Raising a lower bound with T1 and T2 operators, a few at a time: two S–H σ bonds of hydrogen sulfide with its S–H2 and S–H3 bonds stretched to 1.90 Å

Hydrogen sulfide (H₂S, SMILES S), with its S–H2 and S–H3 bonds stretched from 1.33 to 1.90 Å. We keep 4 electrons in 4 delocalized RHF/cc-pVDZ orbitals, named by their main parts, and freeze the other 14. Filled in the mean field: 1 = σ(S–H2) + σ(S–H3), 2 = σ(S–H2) − σ(S–H3). Empty: 3 = σ*(S–H2) + σ*(S–H3), 4 = σ*(S–H2) − σ*(S–H3).

Let a_p and b_p remove an up and a down electron from orbital p, and E_pq = a_p†a_q + b_p†b_q. Then H = Σ h_pq E_pq + ½ Σ (pq|rs) (E_pq E_rs − δ_qr E_ps) is defined by these rounded integrals, with h_pq = h_qp and (pq|rs) = (qp|rs) = (rs|pq). Any others are set to zero. That can drop small repulsion integrals, apart from their mean field, which we add to h. With that and the rounding, this H is only a model of the active space. Energies are in millihartree.
h11 = −1598, h22 = −1490, h33 = −1244, h44 = −1211, h13 = −110, h24 = −58
(11|11) = 409, (11|22) = 373, (11|33) = 387, (11|44) = 360, (22|22) = 376, (22|33) = 363, (22|44) = 369, (33|33) = 391, (33|44) = 368, (44|44) = 383
(12|12) = 92, (13|13) = 95, (14|14) = 51, (23|23) = 62, (24|24) = 98, (34|34) = 96
(11|13) = 35, (22|13) = 12, (22|24) = 13, (33|13) = 16, (33|24) = −12, (44|13) = 3, (44|24) = 10
(12|14) = −45, (12|23) = −52, (12|34) = 84, (13|24) = 79, (14|23) = 55, (14|34) = −57, (23|34) = −64

E₀ is the lowest energy of this finite-basis H for N↑ = 2 up and N↓ = 2 down electrons. Write u_p = a_p†a_p and d_p = b_p†b_p for the occupations. ⟨H⟩ is linear in the moments, the expectation values of normal-ordered products, which make up the reduced density matrices (RDMs). As H is real, we can take the state to be real, so that a product and its adjoint have the same moment. We also average every state over exchanging up and down, so that ⟨d1⟩ = ⟨u1⟩ and so on. Minimizing ⟨H⟩ over all values of the moments that meet a chosen set of necessary conditions is a semidefinite program, and gives a lower bound (the variational 2-RDM method, or bootstrap).

The N-representability conditions that we impose are:
- Sum rules: ⟨(N↑ − 2)X⟩ = ⟨(N↓ − 2)X⟩ = 0, where X is 1, a_p†a_q or b_p†b_q.
- The square O†O has ⟨O†O⟩ ≥ 0 for every real combination O of the operators in a chosen basis, so that their moment matrix ⟨A†B⟩ is positive semidefinite. It has a block for each way of changing N↑ and N↓, up to exchanging them: a†a (with b†b and 1), a†b, aa, ba, a†a†, a†b†, a and a†. Complete blocks give the P (pair), Q (hole pair) and G (particle–hole) conditions.

For a cubic operator O, the three-body terms cancel in the anticommutator {O†, O} = O†O + OO†, which we take as its square. So ⟨{O†, O}⟩ ≥ 0 is one more condition on the same moments (Erdahl). Cubic operators in the basis get blocks of their own, with entries ⟨{A†, B}⟩. The blocks are a†aa (with b†ba) and b†aa, which if complete give the T2 condition, and aaa and baa, which give T1. As in the T2′ condition, block a†aa can also take linear operators L′ and L″, through ⟨(O + L′)†(O + L′) + (O + L″)(O + L″)†⟩ ≥ 0.

This H is small enough to diagonalize, so we do that first. To make a trial state, we take the main kets of the exact lowest state, and optimize and round their amplitudes. This trial state, which we don't normalize, gives an upper bound. In its kets, pq creates the singlet pair a_p†b_q† + a_q†b_p†, and pp creates a_p†b_p†.
ψ = 500|11 22⟩ − 80|11 44⟩ − 67|22 33⟩ + 54|12 34⟩ − 50|11 33⟩ − 32|22 44⟩ + 26|33 44⟩ − 6|11 24⟩ − 5|13 22⟩ + 3|13 44⟩
Its energy is U ≈ −4149.987, and its correlation energy, counted from its first ket, is 67. The orbitals hold 1.91, 1.89, 0.10 and 0.10 electrons. By the gap we mean U minus the lower bound, and by a gain or loss a rise or fall of the lower bound. We also use E₀ to judge our progress and decide when to stop.

We start with every linear and quadratic operator in the basis. The bound is then −4151.558.

At each step we look for single operators or small groups that would rule out the current minimizer, and shortlist them, mainly by cheap estimates that use ψ. We try each candidate by solving again, and keep the one that raises the bound most per operator. Those that we show or work through are picked afterwards: the winner, and a sample that favours large gains and violations. Choices are made before rounding, and ties or very near ties are broken arbitrarily. Gains, losses and computed bounds follow from the rounded gaps, so a very small gain or loss shows as zero. Moments, matrix entries, weights and other diagnostics are each rounded from unrounded values, so they can disagree in the last digits, or show as zero when small. Numbers are computed in floating point unless they are called proved. Proved bounds are rounded outwards, and the windows between them come from the printed numbers, as do percentages. By the minimizer we mean the optimal moments, taken near their analytic centre if they aren't unique.

The dual solution is a certificate: it writes ⟨H⟩ as the bound plus nonnegative terms, such as weighted squares. A term's slack is its value in ψ, so the slacks add up to the gap and show where the bound, or ψ, falls short. In a tight certificate, an operator's square can therefore have a large weight only if the operator nearly annihilates ψ. A certificate's split into squares isn't unique, so squares that we quote in different places can come from different splits. If a square averages to −v at the minimizer, forcing it up to zero should raise the bound by about kv²/2, where k is its stiffness. A new operator often gains more than that, since it allows other squares too. One extra solve gives the stiffness of every square: 1/k = gᵀ(∇²Φ)⁻¹g, where g is the gradient of that average with respect to the independent moments, and Φ = −μ Σ log det is the interior-point solver's barrier, summed over the blocks and scalar inequalities, at the central path's point with μ = gap/200.

Step 1. The gap is 1.571. We try 22 candidates, and show 11.
Slack in each block or other part of the certificate, leaving out any that rounds to zero: a†a 0.95, a†b 0.37, aa 0.02, ba 0.06, a†a† 0.02, a†b† 0.15.
Terms with most slack, taking at most one from each block: the square of a1†a2 + b1†b2 + 0.9 a3†a4 + 0.9 b3†b4 + … with weight 43 has 0.50; the square of a1†b4 + 0.97 a2†b3 + 0.65 a4†b3 + 0.55 a3†b4 + … with weight 75 has 0.32; the square of a2†b2† − 0.66 a1†b1† + 0.13 a4†b4† + 0.07 a1†b3† + … with weight 26 has 0.11.
(a) The minimizer has ⟨u1u3⟩ = 0.013 (0.020 in ψ) and ⟨a3†b3†b4a4⟩ = 0.0248 (0.0222 in ψ; coefficient 192 in ⟨H⟩, counting every term with this moment). For A = b4†a3a1, B = b3†a4a1 and C = b3†a3a2,
⟨{A†, A}⟩ = ⟨u4⟩ + ⟨u1u3⟩ − ⟨u1d4⟩ − ⟨u3d4⟩ = 0.006
⟨{A†, B}⟩ = −⟨a3†b3†b4a4⟩ = −0.025, ⟨{B†, B}⟩ = ⟨u3⟩ + ⟨u1u4⟩ − ⟨u1d3⟩ − ⟨u3d4⟩ = 0.043
⟨{A†, C}⟩ = −⟨a1†b3†b4a2⟩ = 0.012, ⟨{B†, C}⟩ = ⟨a1†a4†a3a2⟩ = −0.030, ⟨{C†, C}⟩ = ⟨u3⟩ + ⟨u2u3⟩ − ⟨u2d3⟩ − ⟨u3d3⟩ = 0.018
So O = A + 0.7B + 0.4C has ⟨{O†, O}⟩ = −0.012, against 0.0011 in ψ.
Adding b3†a4a1, b3†a3a2 and b4†a3a1 would give the enlarged matrix the lowest eigenvalue −0.0070, whose eigenvector's square has stiffness 21000, which suggests a gain of 0.51. They gain 0.803, though none of them helps alone.
(b) The minimizer has ⟨u4⟩ = 0.054 (0.051 in ψ) and ⟨a3†b3†b4a4⟩ = 0.0248 (0.0222 in ψ; coefficient 192 in ⟨H⟩). For A = b4a4a2, B = b3a3a2 and C = b3a4a1,
⟨{A†, A}⟩ = 1 − ⟨u2⟩ − 2⟨u4⟩ + ⟨u2u4⟩ + ⟨u2d4⟩ + ⟨u4d4⟩ = 0.006
⟨{A†, B}⟩ = ⟨a3†b3†b4a4⟩ = 0.025, ⟨{B†, B}⟩ = 1 − ⟨u2⟩ − 2⟨u3⟩ + ⟨u2u3⟩ + ⟨u2d3⟩ + ⟨u3d3⟩ = 0.043
⟨{A†, C}⟩ = ⟨a1†b3†b4a2⟩ = −0.012, ⟨{B†, C}⟩ = ⟨a1†a4†a3a2⟩ = −0.030, ⟨{C†, C}⟩ = 1 − ⟨u1⟩ − ⟨u3⟩ − ⟨u4⟩ + ⟨u1u4⟩ + ⟨u1d3⟩ + ⟨u3d4⟩ = 0.018
So O = A − 0.7B − 0.4C has ⟨{O†, O}⟩ = −0.012, against 0.0011 in ψ.
Adding b3a4a1, b3a3a2 and b4a4a2 would give eigenvalue −0.0070 and stiffness 21000, so we expect 0.51. They gain 0.803, though none of them helps alone.
Gains from other candidates: b1†a3a1, b1†a4a2 and b2†a4a1 → 0.612; b1†a4a2 and b2†a4a1 → 0.379; b3†a4a1 and b4†a3a1 → 0.476; b3†a4a1, b4†a3a1 and b4†a4a2 → 0.725; b1a3a1 and b2a3a2 → 0.379; b1a3a1, b2a3a2 and b1a4a2 → 0.612; b3a4a1 and b3a3a2 → 0.263; b3a3a2 and b4a4a2 → 0.476; b2a4a3 → 0.012.
We keep b3†a4a1, b3†a3a2 and b4†a3a1. The new certificate has b3†a4a1 in the square of b3†a4a1 + 0.86 b3†a3a2 + 0.78 b4†a3a1, with weight 96.

Step 2. The gap is 0.768. We try 22 candidates, and show 9.
Slack by part: a†a 0.43, a†b 0.07, aa 0.05, ba 0.05, a†a† 0.05, a†b† 0.09, b†aa 0.03.
Terms with most slack: the square of a1†a4 + b1†b4 + 0.94 a2†a3 + 0.94 b2†b3 + … with weight 78 has 0.17; the square of a2†b2† + 0.37 a1†b3† + 0.37 a3†b1† + 0.29 a2†b4† + … with weight 28 has 0.07; the square of a1†b4 + 0.78 a1†b2 + 0.74 a2†b3 + 0.63 a2†b1 + … with weight 10 has 0.05.
(a) The minimizer has ⟨u1u3⟩ = 0.0173 (0.0196 in ψ) and ⟨a1†b1†b2a2⟩ = 0.0233 (0.0213 in ψ; coefficient 184 in ⟨H⟩). For A = b2†a3a1, B = b1†a3a2 and C = b3†a2a1,
⟨{A†, A}⟩ = ⟨u2⟩ + ⟨u1u3⟩ − ⟨u1d2⟩ − ⟨u2d3⟩ = 0.0088
⟨{A†, B}⟩ = −⟨a1†b1†b2a2⟩ = −0.0233, ⟨{B†, B}⟩ = ⟨u1⟩ − ⟨u1d2⟩ − ⟨u1d3⟩ + ⟨u2u3⟩ = 0.042
⟨{A†, C}⟩ = −⟨a2†b2†b3a3⟩ = 0.092, ⟨{B†, C}⟩ = ⟨a1†b1†b3a3⟩ = −0.14, ⟨{C†, C}⟩ = ⟨u3⟩ + ⟨u1u2⟩ − ⟨u1d3⟩ − ⟨u2d3⟩ = 0.91
So O = A + 0.4B − 0.04C has ⟨{O†, O}⟩ = −0.0045, against 0.00006 in ψ.
Adding b1†a3a2, b2†a3a1 and b3†a2a1 would give eigenvalue −0.0042 and stiffness 17000, so we expect 0.15. They gain 0.194, and separately they gain 0.004, 0.007 and 0.001.
(b) The minimizer has ⟨u1u3⟩ = 0.0173 (0.0196 in ψ) and ⟨u3d3⟩ = 0.0297 (0.0277 in ψ). For A = b4†a3a1, B = b3†a3a2 and C = b1†a4a1,
⟨{A†, A}⟩ = ⟨u4⟩ + ⟨u1u3⟩ − ⟨u1d4⟩ − ⟨u3d4⟩ = 0.01179
⟨{A†, B}⟩ = −⟨a1†b3†b4a2⟩ = 0.01569, ⟨{B†, B}⟩ = ⟨u3⟩ + ⟨u2u3⟩ − ⟨u2d3⟩ − ⟨u3d3⟩ = 0.02087
⟨{A†, C}⟩ = −⟨a1†b3†b4a4⟩ = −0.0021, ⟨{B†, C}⟩ = 0, ⟨{C†, C}⟩ = ⟨u1⟩ + ⟨u1u4⟩ − ⟨u1d1⟩ − ⟨u1d4⟩ = 0.022
So O = A − 0.75B + 0.1C has ⟨{O†, O}⟩ = −0.00021, against 0.00064 in ψ.
Adding b1†a4a1 would give eigenvalue −0.00012 and stiffness 190000, so we expect 0.001. It gains 0.003.
Gains from other candidates: b1†a2a1 → 0.061; b1†a3a2 and b2†a3a1 → 0.112; b3†a4a3 → 0.030; b4†a4a2 → 0.051; b4†a4a3 → 0.007; b1a3a1, b2a3a2 and b4a4a3 → 0.088; b1a4a1 and b2a4a2 → 0.051.
We keep b1†a3a2, b2†a3a1 and b3†a2a1.

Step 3. The gap is 0.574. We try 22 candidates, and show 9.
(a) The minimizer has ⟨u1u4⟩ = 0.0367 (0.0338 in ψ). For A = b1†b4a1 and B = b1†b3a2,
⟨{A†, A}⟩ = ⟨u1⟩ − ⟨u1u4⟩ − ⟨u1d1⟩ + ⟨u1d4⟩ = 0.0160
⟨{A†, B}⟩ = ⟨a1†b4†b3a2⟩ = −0.0284, ⟨{B†, B}⟩ = ⟨u1⟩ − ⟨u1u3⟩ − ⟨u1d2⟩ + ⟨u2d3⟩ = 0.0446
So O = A + 0.6B has ⟨{O†, O}⟩ = −0.0020, against 0.0010 in ψ.
Adding b1†b4a1 and b1†b3a2 would give eigenvalue −0.0014 and stiffness 40000, so we expect 0.039. They gain 0.047, though neither helps alone.
(b) The minimizer has ⟨u4d4⟩ = 0.0322 (0.0293 in ψ) and ⟨u2u4⟩ = 0.0126 (0.0142 in ψ). For A = b4†a4a2 and B = b3†a4a1,
⟨{A†, A}⟩ = ⟨u4⟩ + ⟨u2u4⟩ − ⟨u2d4⟩ − ⟨u4d4⟩ = 0.0163
⟨{A†, B}⟩ = −⟨a1†b4†b3a2⟩ = 0.0284, ⟨{B†, B}⟩ = ⟨u3⟩ + ⟨u1u4⟩ − ⟨u1d3⟩ − ⟨u3d4⟩ = 0.0444
So O = A − 0.6B has ⟨{O†, O}⟩ = −0.0018, against 0.00086 in ψ.
Adding b4†a4a2 would give eigenvalue −0.0014 and stiffness 47000, so we expect 0.046. It gains 0.064.
(c) The minimizer has ⟨u2u4⟩ = 0.0126 (0.0142 in ψ) and ⟨u2d4⟩ = 0.0153 (0.0144 in ψ). For A = b2†a4a2 and B = b1†a3a2,
⟨{A†, A}⟩ = ⟨u2⟩ + ⟨u2u4⟩ − ⟨u2d2⟩ − ⟨u2d4⟩ = 0.0167
⟨{A†, B}⟩ = −⟨a1†b4†b3a2⟩ = 0.0284, ⟨{B†, B}⟩ = ⟨u1⟩ − ⟨u1d2⟩ − ⟨u1d3⟩ + ⟨u2u3⟩ = 0.0444
So O = A − 0.6B has ⟨{O†, O}⟩ = −0.0014, against 0.00086 in ψ.
Adding b2†a4a2 would give eigenvalue −0.0013 and stiffness 56000, so we expect 0.047. It gains 0.073.
Gains from other candidates: b4†b2a3 and b4†b1a4 → 0.032; b1†a2a1 → 0.030; b3a2a1, b2a3a1 and b1a4a1 → 0.071; b3a2a1, b4a3a1 and b3a3a2 → 0.071; b4a3a1 and b3a3a2 → 0.044; b2a3a2 and b1a4a2 → 0.052.
We keep b2†a4a2. The new certificate has b2†a4a2 in the square of b2†a4a2 − 0.45 b1†a3a2 + 0.39 b3†a4a1 + 0.38 b4†a3a1 + …, with weight 81, and its cross terms with b2†a4a2 supply 72 of the coefficient 336 of ⟨a1†b4†b3a2⟩ in ⟨H⟩.

Step 4. The gap is 0.501. We try 22 candidates.
As a check, we then solve for each operator not yet in block b†aa, with these gains: b1†a2a1 → 0.057; b1†a3a1 → 0.000; b1†a4a1 → 0.086; b1†a4a2 → 0.000; b1†a4a3 → 0.025; b2†a2a1 → 0.000; b2†a4a1 → 0.000; b2†a3a2 → 0.000; b2†a4a3 → 0.000; b3†a3a1 → 0.000; b3†a4a2 → 0.000; b3†a4a3 → 0.043; b4†a2a1 → 0.000; b4†a4a1 → 0.000; b4†a3a2 → 0.000; b4†a4a2 → 0.039; b4†a4a3 → 0.000.
And for each not yet in block baa: b1a2a1 → 0.000; b2a2a1 → 0.000; b3a2a1 → 0.000; b4a2a1 → 0.000; b1a3a1 → 0.000; b2a3a1 → 0.000; b3a3a1 → 0.000; b4a3a1 → 0.000; b1a4a1 → 0.000; b2a4a1 → 0.000; b3a4a1 → 0.000; b4a4a1 → 0.000; b1a3a2 → 0.000; b2a3a2 → 0.000; b3a3a2 → 0.000; b4a3a2 → 0.000; b1a4a2 → 0.000; b2a4a2 → 0.000; b3a4a2 → 0.000; b4a4a2 → 0.000; b1a4a3 → 0.004; b2a4a3 → 0.000; b3a4a3 → 0.000; b4a4a3 → 0.000.
The best of these is also the best of our candidates. We keep b1†a4a1.

Step 5. The gap is 0.415. We try 22 candidates, and show 9.
(a) For A = b1†a2a1 and B = b4†a3a1,
⟨{A†, A}⟩ = ⟨u1⟩ + ⟨u1u2⟩ − ⟨u1d1⟩ − ⟨u1d2⟩ = −0.00028
⟨{A†, B}⟩ = −⟨a1†b3†b2a4⟩ = 0.0020, ⟨{B†, B}⟩ = ⟨u4⟩ + ⟨u1u3⟩ − ⟨u1d4⟩ − ⟨u3d4⟩ = 0.014
So O = A − 0.1B has ⟨{O†, O}⟩ = −0.00054, against 0.00025 in ψ.
Adding b1†a2a1 would give eigenvalue −0.0011 and stiffness 88000, so we expect 0.053. It gains 0.067.
(b) The minimizer has ⟨u3u4⟩ = 0.0012 (0.0025 in ψ) and ⟨u4⟩ = 0.0510 (0.0505 in ψ). For A = b1a4a3, B = b1a3a2 and C = b4a4a2,
⟨{A†, A}⟩ = 1 − ⟨u1⟩ − ⟨u3⟩ − ⟨u4⟩ + ⟨u1d3⟩ + ⟨u1d4⟩ + ⟨u3u4⟩ = −0.0003
⟨{A†, B}⟩ = ⟨a2†a4⟩ − ⟨d1a2†a4⟩ − ⟨u3a2†a4⟩ = 0.0022, ⟨{B†, B}⟩ = 1 − ⟨u1⟩ − ⟨u2⟩ − ⟨u3⟩ + ⟨u1d2⟩ + ⟨u1d3⟩ + ⟨u2u3⟩ = 0.02
⟨{A†, C}⟩ = ⟨a1†b3†b2a4⟩ = −0.0020, ⟨{B†, C}⟩ = ⟨a1†b3†b4a4⟩ = 0.001, ⟨{C†, C}⟩ = 1 − ⟨u2⟩ − 2⟨u4⟩ + ⟨u2u4⟩ + ⟨u2d4⟩ + ⟨u4d4⟩ = 0.01
So O = A − 0.1B + 0.1C has ⟨{O†, O}⟩ = −0.00086, against 0.00013 in ψ.
Adding b1a3a2, b4a4a2 and b1a4a3 would give eigenvalue −0.00079 and stiffness 150000, so we expect 0.047. They gain 0.057, and separately they gain 0.000, 0.000 and 0.006.
Gains from other candidates: b1†a4a3 → 0.004; b3†a4a3 → 0.056; b4a2a1, b2a4a1 and b2a3a2 → 0.029; b4a3a1, b3a3a2 and b1a4a3 → 0.033; b3a4a1 and b1a4a3 → 0.017; b1a3a2 and b1a4a3 → 0.018; b1a4a3 → 0.006.
We keep b1†a2a1, which takes two electrons from σ(S–H2) + σ(S–H3) and σ(S–H2) − σ(S–H3) and puts one into σ(S–H2) + σ(S–H3). The new certificate has b1†a2a1 in the square of b1†a2a1 − 0.18 b2†a3a1 − 0.18 b4†a3a1 − 0.08 b1†a4a1 + …, with weight 116, and its cross terms with b1†a2a1 supply 41 of the coefficient 220 of ⟨a1†b3†b2a4⟩ in ⟨H⟩.

Step 6. The gap is 0.348. We try 22 candidates, and show 7.
Terms with most slack: the square of a2†a4 + b2†b4 + 0.93 a1†a3 + 0.93 b1†b3 + … with weight 89 has 0.11; the square of a1†b1† + 0.23 a2†b2† + 0.16 a3†b3† + 0.15 a1†b3† + … with weight 118 has 0.044.
(a) The minimizer has ⟨u3u4⟩ = 0.0011 (0.0025 in ψ). For A = b3†a4a3, B = b2†a3a1 and C = b3†a3a2,
⟨{A†, A}⟩ = ⟨u3⟩ + ⟨u3u4⟩ − ⟨u3d3⟩ − ⟨u3d4⟩ = 0.00018
⟨{A†, B}⟩ = ⟨a1†b3†b2a4⟩ = −0.00157, ⟨{B†, B}⟩ = ⟨u2⟩ + ⟨u1u3⟩ − ⟨u1d2⟩ − ⟨u2d3⟩ = 0.014
⟨{A†, C}⟩ = −⟨u3a2†a4⟩ + ⟨d3a2†a4⟩ = 0.00146, ⟨{B†, C}⟩ = −⟨a1†b3†b2a2⟩ = 0.0015, ⟨{C†, C}⟩ = ⟨u3⟩ + ⟨u2u3⟩ − ⟨u2d3⟩ − ⟨u3d3⟩ = 0.022
So O = A + 0.1B − 0.07C has ⟨{O†, O}⟩ = −0.00011, against 0.00012 in ψ.
Adding b3†a4a3 would give eigenvalue −0.00029 and stiffness 240000, so we expect 0.010. It gains 0.029.
(b) The minimizer has ⟨u2d4⟩ = 0.0153 (0.0144 in ψ) and ⟨d2a1†a3⟩ = −0.0068 (−0.0078 in ψ; coefficient 48 in ⟨H⟩). For A = b2†a4a2, B = b4†a4a2, C = b3†a3a2 and D = b1†a3a2,
⟨{A†, A}⟩ = ⟨u2⟩ + ⟨u2u4⟩ − ⟨u2d2⟩ − ⟨u2d4⟩ = 0.01981
⟨{A†, B}⟩ = ⟨a2†a4⟩ − ⟨d2a2†a4⟩ − ⟨d4a2†a4⟩ = −0.00030, ⟨{B†, B}⟩ = ⟨u4⟩ + ⟨u2u4⟩ − ⟨u2d4⟩ − ⟨u4d4⟩ = 0.01990
⟨{A†, C}⟩ = −⟨a2†b3†b4a3⟩ = −0.00121, ⟨{B†, C}⟩ = −⟨a3†b4†b3a4⟩ = −0.02089, ⟨{C†, C}⟩ = ⟨u3⟩ + ⟨u2u3⟩ − ⟨u2d3⟩ − ⟨u3d3⟩ = 0.02230
⟨{A†, D}⟩ = −⟨a1†b4†b3a2⟩ = 0.02851, ⟨{B†, D}⟩ = −⟨a1†b4†b3a4⟩ = −0.00166, ⟨{C†, D}⟩ = ⟨a1†a3⟩ − ⟨d2a1†a3⟩ − ⟨d3a1†a3⟩ = −0.00109, ⟨{D†, D}⟩ = ⟨u1⟩ − ⟨u1d2⟩ − ⟨u1d3⟩ + ⟨u2u3⟩ = 0.04130
So O = A − 0.9B − 0.8C − 0.75D has ⟨{O†, O}⟩ = −0.00049, against 0.00037 in ψ.
Adding b4†a4a2 would give eigenvalue −0.00030 and stiffness 280000, so we expect 0.013. It gains 0.036.
Gains from other candidates: b1†a4a3 → 0.020; b2†a2a1, b2†a4a1 and b2†a3a2 → 0.037; b2†a2a1 and b3†a3a1 → 0.008; b2a4a1, b2a3a2 and b2a4a3 → 0.037; b4a4a1 and b2a4a3 → 0.009.
We keep b4†a4a2. The new certificate has b4†a4a2 in the square of b2†a3a1 − 0.91 b1†a4a1 + 0.73 b2†a4a2 − 0.55 b4†a4a2 + …, with weight 145, and its cross terms with b4†a4a2 supply −117 of the coefficient −232 of ⟨a2†a4⟩ in ⟨H⟩.

Step 7. The gap is 0.312. We try 22 candidates, and show 8.
(a) For A = b2†a2a1,
⟨{A†, A}⟩ = ⟨u2⟩ + ⟨u1u2⟩ − ⟨u1d2⟩ − ⟨u2d2⟩ = −0.00014
So O = A has ⟨{O†, O}⟩ = −0.00014, against 0.00013 in ψ.
Adding b2†a2a1 would give eigenvalue −0.00014 and stiffness 590000, so we expect 0.006. It gains 0.007.
(b) The minimizer has ⟨a1†b3†b4a2⟩ = −0.0173 (−0.0160 in ψ; coefficient 336 in ⟨H⟩). For A = b4†a3a1, B = b3†a3a2, C = b2†a4a2 and D = b1†a4a3,
⟨{A†, A}⟩ = ⟨u4⟩ + ⟨u1u3⟩ − ⟨u1d4⟩ − ⟨u3d4⟩ = 0.01373
⟨{A†, B}⟩ = −⟨a1†b3†b4a2⟩ = 0.017278, ⟨{B†, B}⟩ = ⟨u3⟩ + ⟨u2u3⟩ − ⟨u2d3⟩ − ⟨u3d3⟩ = 0.02260
⟨{A†, C}⟩ = 0, ⟨{B†, C}⟩ = −⟨a2†b3†b4a3⟩ = −0.00145, ⟨{C†, C}⟩ = ⟨u2⟩ + ⟨u2u4⟩ − ⟨u2d2⟩ − ⟨u2d4⟩ = 0.020
⟨{A†, D}⟩ = ⟨a1†b1†b4a4⟩ = −0.0630, ⟨{B†, D}⟩ = ⟨a1†b2†b4a3⟩ = −0.1043, ⟨{C†, D}⟩ = −⟨a1†b2†b3a2⟩ = 0.001, ⟨{D†, D}⟩ = ⟨u1⟩ − ⟨u1d3⟩ − ⟨u1d4⟩ + ⟨u3u4⟩ = 0.902
So O = A − 0.94B − 0.1C − 0.04D has ⟨{O†, O}⟩ = −0.00021, against 0.000036 in ψ.
Adding b1†a4a3 would give eigenvalue −0.00020 and stiffness 820000, so we expect 0.016. It gains 0.048.
(c) The minimizer has ⟨u3u4⟩ = 0.0011 (0.0025 in ψ). For A = b2a4a3 and B = b4a4a3,
⟨{A†, A}⟩ = 1 − ⟨u2⟩ − ⟨u3⟩ − ⟨u4⟩ + ⟨u2d3⟩ + ⟨u2d4⟩ + ⟨u3u4⟩ = −0.00014
⟨{A†, B}⟩ = −⟨a2†a4⟩ + ⟨d3a2†a4⟩ + ⟨d4a2†a4⟩ = 0.010, ⟨{B†, B}⟩ = 1 − ⟨u3⟩ − 2⟨u4⟩ + ⟨u3u4⟩ + ⟨u3d4⟩ + ⟨u4d4⟩ = 0.90
So O = A − 0.01B has ⟨{O†, O}⟩ = −0.00025, against 0.000004 in ψ.
Adding b2a4a3 and b4a4a3 would give eigenvalue −0.00025 and stiffness 680000, so we expect 0.021. They gain 0.024, and separately they gain 0.007 and 0.000.
Gains from other candidates: b3†a4a3 → 0.012; b2a2a1 and b2a4a3 → 0.013; b3a3a1 and b2a4a3 → 0.016; b4a4a1 and b2a4a3 → 0.017; b3a4a2 and b2a4a3 → 0.016.
We keep b1†a4a3.

Step 8. The gap is 0.264. We try 22 candidates, and show 6.
Slack by part: a†a 0.159, a†b 0.012, ba 0.016, a†b† 0.044, b†aa 0.033.
add | lowest eigenvector of the enlarged matrix | eigenvalue −v | eigenvector's square in ψ | k | kv²/2 | gain
b2†a2a1, b3†a3a1, b4†a4a3 | 0.7 b2†a2a1 + 0.7 b4†a4a3 − 0.1 b3†a3a1 | −0.00041 | 0.00026 | 390000 | 0.033 | 0.040
b3†a4a3 | 0.7 b3†a4a3 − 0.6 b2†a4a2 − 0.3 b3†a3a2 + 0.2 b1†a3a2 + … | −0.00021 | 0.00016 | 290000 | 0.006 | 0.016
b4a2a1, b2a3a2 | b4a2a1 + 0.06 b2a3a2 | −0.00028 | 0.00026 | 380000 | 0.015 | 0.014
b4a2a1, b4a3a2 | b4a2a1 + 0.07 b4a3a2 | −0.00022 | 0.000068 | 690000 | 0.017 | 0.017
b2a4a3 | b2a4a3 | −0.000076 | 0.00013 | 1100000 | 0.003 | 0.004
b2a4a3, b4a4a3 | b2a4a3 − 0.012 b4a4a3 | −0.00020 | <0.000001 | 1600000 | 0.032 | 0.026
We keep b3†a4a3.

Step 9. The gap is 0.248. We try 22 candidates, and show 9.
Terms with most slack: the square of a2†a4 + b2†b4 + 0.74 a1†a3 + 0.74 b1†b3 + … with weight 85 has 0.10; the square of b1†a2a1 + 0.59 b3†a3a2 − 0.41 b3†a4a3 + 0.39 b1†a4a1 + … with weight 114 has 0.036; the square of a1†b1† + 0.4 a2†b2† + 0.17 a3†b3† + 0.13 a4†b4† + … with weight 178 has 0.032.
add | eigenvector | −v | in ψ | k | kv²/2 | gain
b1†a4a2, b2†a2a1, b2†a4a1 | 0.9 b2†a2a1 − 0.3 b1†a4a2 − 0.2 b2†a4a1 | −0.00025 | 0.000011 | 620000 | 0.019 | 0.028
b2†a2a1 | b2†a2a1 | −0.000052 | 0.00013 | 1100000 | 0.001 | 0.002
b2a2a1, b4a2a1 | b4a2a1 + 0.012 b2a2a1 | −0.00017 | <0.000001 | 1000000 | 0.014 | 0.019
b4a2a1 | b4a2a1 | −0.000042 | 0.00013 | 820000 | 0.001 | 0.001
b4a2a1, b3a3a1 | b4a2a1 − 0.1 b3a3a1 | −0.00020 | 0.000043 | 1100000 | 0.022 | 0.026
b4a2a1, b4a4a1 | b4a2a1 − 0.05 b4a4a1 | −0.00014 | 0.000054 | 1000000 | 0.010 | 0.014
b3a3a1, b2a4a3 | b2a4a3 − 0.09 b3a3a1 | −0.00016 | 0.00023 | 590000 | 0.008 | 0.011
b2a4a3 | b2a4a3 | −0.000052 | 0.00013 | 1100000 | 0.001 | 0.002
b2a4a3, b4a4a3 | b2a4a3 − 0.012 b4a4a3 | −0.00018 | <0.000001 | 1600000 | 0.026 | 0.024
We keep b4a2a1 and b3a3a1. Since b3a3a1 takes an electron from the nearly empty orbital 3, and its adjoint puts an electron into the nearly full σ(S–H2) + σ(S–H3), both nearly annihilate ψ, and its square averages to only 0.013 there. The new certificate has b3a3a1 in the square of b4a2a1 − 0.1 b3a3a1, with weight 169.

Step 10. The gap is 0.222. We try 20 candidates, and show 7.
(a) The minimizer has ⟨a1†b1†b2a2⟩ = 0.0227 (0.0213 in ψ; coefficient 184 in ⟨H⟩) and ⟨u2d4⟩ = 0.0157 (0.0144 in ψ). For A = b1†a4a2, B = b2†a4a1 and C = b4†a2a1,
⟨{A†, A}⟩ = ⟨u1⟩ − ⟨u1d2⟩ − ⟨u1d4⟩ + ⟨u2u4⟩ = 0.01381
⟨{A†, B}⟩ = −⟨a1†b1†b2a2⟩ = −0.02268, ⟨{B†, B}⟩ = ⟨u2⟩ + ⟨u1u4⟩ − ⟨u1d2⟩ − ⟨u2d4⟩ = 0.04071
⟨{A†, C}⟩ = ⟨a1†b1†b4a4⟩ = −0.0637, ⟨{B†, C}⟩ = −⟨a2†b2†b4a4⟩ = 0.1533, ⟨{C†, C}⟩ = ⟨u4⟩ + ⟨u1u2⟩ − ⟨u1d4⟩ − ⟨u2d4⟩ = 0.902
So O = A + 0.8B − 0.07C has ⟨{O†, O}⟩ = −0.00026, against 0.00011 in ψ.
Adding b1†a4a2, b2†a4a1 and b4†a2a1 would give eigenvalue −0.00016 and stiffness 1500000, so we expect 0.019. They gain 0.019, though none of them helps alone.
(b) The minimizer has ⟨u4⟩ = 0.0511 (0.0505 in ψ) and ⟨u3u4⟩ = 0.0010 (0.0025 in ψ). For A = b4a2a1, B = b2a4a3, C = b3a3a1 and D = b4a3a2,
⟨{A†, A}⟩ = 1 − ⟨u1⟩ − ⟨u2⟩ − ⟨u4⟩ + ⟨u1u2⟩ + ⟨u1d4⟩ + ⟨u2d4⟩ = 0.00015
⟨{A†, B}⟩ = 0, ⟨{B†, B}⟩ = 1 − ⟨u2⟩ − ⟨u3⟩ − ⟨u4⟩ + ⟨u2d3⟩ + ⟨u2d4⟩ + ⟨u3u4⟩ = 0.00011
⟨{A†, C}⟩ = ⟨a2†b4†b3a3⟩ = 0.00144, ⟨{B†, C}⟩ = −⟨a1†b3†b2a4⟩ = 0.00119, ⟨{C†, C}⟩ = 1 − ⟨u1⟩ − 2⟨u3⟩ + ⟨u1u3⟩ + ⟨u1d3⟩ + ⟨u3d3⟩ = 0.0139
⟨{A†, D}⟩ = ⟨a1†a3⟩ − ⟨u2a1†a3⟩ − ⟨d4a1†a3⟩ = −0.00145, ⟨{B†, D}⟩ = −⟨a2†b4†b2a4⟩ = −0.00133, ⟨{C†, D}⟩ = ⟨a1†b3†b4a2⟩ = −0.01723, ⟨{D†, D}⟩ = 1 − ⟨u2⟩ − ⟨u3⟩ − ⟨u4⟩ + ⟨u2u3⟩ + ⟨u2d4⟩ + ⟨u3d4⟩ = 0.0225
So O = A + 0.8B − 0.5C − 0.3D has ⟨{O†, O}⟩ = −0.00033, against 0.00019 in ψ.
Adding b4a3a2 and b2a4a3 would give eigenvalue −0.00018 and stiffness 1600000, so we expect 0.026. They gain 0.030, and separately they gain 0.013 and 0.013.
Gains from other candidates: b2a4a1 → 0.007; b4a4a1 → 0.009; b4a3a2 → 0.013; b2a4a3 → 0.013; b4a4a3 → 0.007.
We keep b4a3a2 and b2a4a3.

Step 11. The gap is 0.192. We try 16 candidates, and show 7.
Slack by part: a†a 0.069, a†b 0.020, ba 0.023, a†b† 0.036, b†aa 0.027, baa 0.017.
(a) The minimizer has ⟨u3u4⟩ = 0.0008 (0.0025 in ψ) and ⟨u4⟩ = 0.0513 (0.0505 in ψ). For A = b2a4a3, B = b1a3a1, C = b2a3a2 and D = b4a4a1,
⟨{A†, A}⟩ = 1 − ⟨u2⟩ − ⟨u3⟩ − ⟨u4⟩ + ⟨u2d3⟩ + ⟨u2d4⟩ + ⟨u3u4⟩ = 0.00023
⟨{A†, B}⟩ = −⟨a1†b1†b4a2⟩ = 0.00031, ⟨{B†, B}⟩ = 1 − 2⟨u1⟩ − ⟨u3⟩ + ⟨u1u3⟩ + ⟨u1d1⟩ + ⟨u1d3⟩ = 0.01367
⟨{A†, C}⟩ = ⟨a2†a4⟩ − ⟨d2a2†a4⟩ − ⟨u3a2†a4⟩ = 0.00167, ⟨{B†, C}⟩ = ⟨a1†b1†b2a2⟩ = 0.02270, ⟨{C†, C}⟩ = 1 − 2⟨u2⟩ − ⟨u3⟩ + ⟨u2u3⟩ + ⟨u2d2⟩ + ⟨u2d3⟩ = 0.0410
⟨{A†, D}⟩ = ⟨a1†b4†b2a3⟩ = 0.0012, ⟨{B†, D}⟩ = ⟨a1†b3†b4a4⟩ = 0.0010, ⟨{C†, D}⟩ = 0, ⟨{D†, D}⟩ = 1 − ⟨u1⟩ − 2⟨u4⟩ + ⟨u1u4⟩ + ⟨u1d4⟩ + ⟨u4d4⟩ = 0.04
So O = A + 0.5B − 0.3C − 0.04D has ⟨{O†, O}⟩ = −0.00024, against 0.00012 in ψ.
Adding b1a3a1, b4a4a1 and b2a3a2 would give eigenvalue −0.00044 and stiffness 310000, so we expect 0.030. They gain 0.070, and separately they gain 0.000, 0.001 and 0.001.
(b) The minimizer has ⟨a1†b1†b2a2⟩ = 0.0227 (0.0213 in ψ; coefficient 184 in ⟨H⟩) and ⟨u1d4⟩ = 0.0349 (0.0338 in ψ). For A = b1†a4a2, B = b2†a4a1 and C = b4†a2a1,
⟨{A†, A}⟩ = ⟨u1⟩ − ⟨u1d2⟩ − ⟨u1d4⟩ + ⟨u2u4⟩ = 0.01367
⟨{A†, B}⟩ = −⟨a1†b1†b2a2⟩ = −0.02270, ⟨{B†, B}⟩ = ⟨u2⟩ + ⟨u1u4⟩ − ⟨u1d2⟩ − ⟨u2d4⟩ = 0.04101
⟨{A†, C}⟩ = ⟨a1†b1†b4a4⟩ = −0.0631, ⟨{B†, C}⟩ = −⟨a2†b2†b4a4⟩ = 0.1539, ⟨{C†, C}⟩ = ⟨u4⟩ + ⟨u1u2⟩ − ⟨u1d4⟩ − ⟨u2d4⟩ = 0.90
So O = A + 0.8B − 0.07C has ⟨{O†, O}⟩ = −0.00040, against 0.00011 in ψ.
Adding b1†a4a2, b2†a4a1 and b4†a2a1 would give eigenvalue −0.00025 and stiffness 1700000, so we expect 0.053. They gain 0.037, though none of them helps alone.
Gains from other candidates: b1†a4a2, b2†a2a1 and b2†a4a1 → 0.003; b2a4a1 and b2a3a2 → 0.020; b4a4a1 → 0.001; b2a3a2, b1a4a2 and b3a4a2 → 0.025; b4a4a3 → 0.006.
We keep b1a3a1, b4a4a1 and b2a3a2. The new certificate has b4a4a1 in the square of b4a4a1 − 0.8 b3a3a1 + 0.72 b4a3a2 + 0.47 b4a2a1 + …, with weight 101, and its cross terms with b4a4a1 supply −96 of the coefficient −232 of ⟨a2†a4⟩ in ⟨H⟩.

Step 12. The gap is 0.122. We try 9 candidates.
Slack by part: a†a 0.045, a†b 0.022, ba 0.014, a†b† 0.014, b†aa 0.014, baa 0.013.
Terms with most slack: the square of a1†a3 + b1†b3 + 0.73 a2†a4 + 0.73 b2†b4 + … with weight 65 has 0.039; the square of a1†b3 + 0.77 a3†b3 + 0.77 a4†b4 + 0.36 a2†b4 + … with weight 57 has 0.022; the square of a1†b1† + 0.41 a2†b2† + 0.18 a3†b3† + 0.13 a4†b4† + … with weight 81 has 0.012.
As a check, we then solve for each operator not yet in block baa, with these gains: b1a2a1 → 0.000; b2a2a1 → 0.006; b3a2a1 → 0.000; b2a3a1 → 0.000; b4a3a1 → 0.000; b1a4a1 → 0.000; b2a4a1 → 0.000; b3a4a1 → 0.000; b1a3a2 → 0.000; b3a3a2 → 0.000; b1a4a2 → 0.009; b2a4a2 → 0.000; b3a4a2 → 0.003; b4a4a2 → 0.000; b1a4a3 → 0.000; b3a4a3 → 0.000; b4a4a3 → 0.017.
The best of these is also the best of our candidates. We keep b4a4a3.

With 20 operators added, the bound is −4150.092 and the gap is 0.105. We stop here, because little is left to gain in this way.

To judge what completing one block would gain, we can add up kv²/2 over the negative eigenvectors that it would have at the last minimizer:
block | lowest eigenvalue | Σ kv²/2 | gain
a†aa | −0.0011 | 0.11 | 0.067
b†aa | −0.00015 | 0.039 | 0.028
aaa | 0 | 0 | 0.000
baa | −0.00015 | 0.039 | 0.028
Completing every cubic block would leave a gap of 0.037.

A cheaper search takes the candidate with the highest score per operator at each step, without trying the others. Let −v be the lowest eigenvalue that the candidate's block would have at the minimizer, and s the average in ψ of that eigenvector's square. From the same start, each score picks up to 14 operators, and stops sooner if it finds no candidate that fits. These are its picks, and the gap after each:
By the violation v: b1†a4a2 and b2†a4a1 → 1.192; b2†a3a2 → 0.900; b3†a4a2 and b4†a3a2 → 0.719; b2†a2a1 → 0.630; b3†a3a1 → 0.492; b4†a2a1 → 0.449; b4†a4a3 → 0.333; b1†a3a1 → 0.255; b1†a2a1 → 0.228; b4†a4a1 → 0.204; b2†a4a3 → 0.169; b2†a4a2 → 0.142.
By the relative violation v/(v + s): b3†a4a3 → 1.548; b4†a4a2 → 1.541; b3†a4a1 → 1.341; b3†a3a2 → 1.193; b1†a2a1 → 1.192; b4†a3a1 → 0.625; b1†a4a3 → 0.519; b4†a4a3 → 0.481; b2†a4a3 → 0.472; b2†a2a1 → 0.470; b2†a3a1 → 0.423; b2†a4a2 → 0.335; b3†a2a1 → 0.304; b1†a3a2 → 0.248.
By their product v²/(v + s): b3†a4a1 and b4†a3a1 → 1.095; b3†a3a2 → 0.768; b1†a3a2 and b2†a3a1 → 0.656; b1†a2a1 → 0.596; b4†a4a2 → 0.555; b1†a4a1 → 0.437; b3†a2a1 → 0.412; b3†a4a3 → 0.360; b2†a4a2 → 0.300; b1†a4a3 → 0.248; b2a4a3 and b4a4a3 → 0.224.
By the estimate kv²/2, capped at gap × v/(v + s): b3†a4a1, b3†a3a2 and b4†a3a1 → 0.768; b1†a3a2 and b2†a3a1 → 0.656; b3†a2a1 → 0.574; b2†a4a2 → 0.501; b1†a4a1 → 0.415; b1†a2a1 → 0.348; b1†a4a3 → 0.328; b4†a4a2 → 0.264; b2a4a3 and b4a4a3 → 0.238; b3a4a2 → 0.222.
The search above left 0.222 after 14 operators.

The sum-of-squares certificate for the conditions that we chose, rounded to rational numbers and verified in exact arithmetic, proves E₀ ≥ −4150.093. These are some of its main squares:
weight | operator | slack
206 | b2†a4a2 + 0.51 b3†a4a1 − 0.49 b1†a3a2 + 0.43 b3†a3a2 + … | 0.006
179 | b1†a4a1 − 0.6 b2†a3a1 + 0.45 b4†a3a1 + 0.44 b1†a3a2 + … | 0.001
147 | b1†a2a1 − 0.71 b4†a3a1 + 0.38 b3†a3a2 − 0.36 b3†a4a1 + … | 0.007
125 | b1a3a1 − 0.76 b2a3a2 − 0.41 b4a4a1 + 0.28 b3a3a1 + … | 0.001
59 | b2a4a3 − 0.62 b4a4a1 − 0.61 b4a3a2 + 0.24 b3a3a1 + … | 0.005
50 | b4†a4a2 + 0.99 b3†a3a2 − 0.63 b4†a3a1 − 0.37 b3†a4a1 + … | 0.002
Since b4†a3a1 takes an electron from the nearly empty orbital 3, and its adjoint puts an electron into the nearly full σ(S–H2) + σ(S–H3), both nearly annihilate ψ, and its square averages to only 0.013 there.

With the trial state, we have proved −4150.093 ≤ E₀ ≤ −4149.986, a window of 0.107, or 0.16% of ψ's correlation energy. Our earlier diagonalization gave E₀ ≈ −4150.008, so the lower bound is off by 0.085 and the upper by 0.022.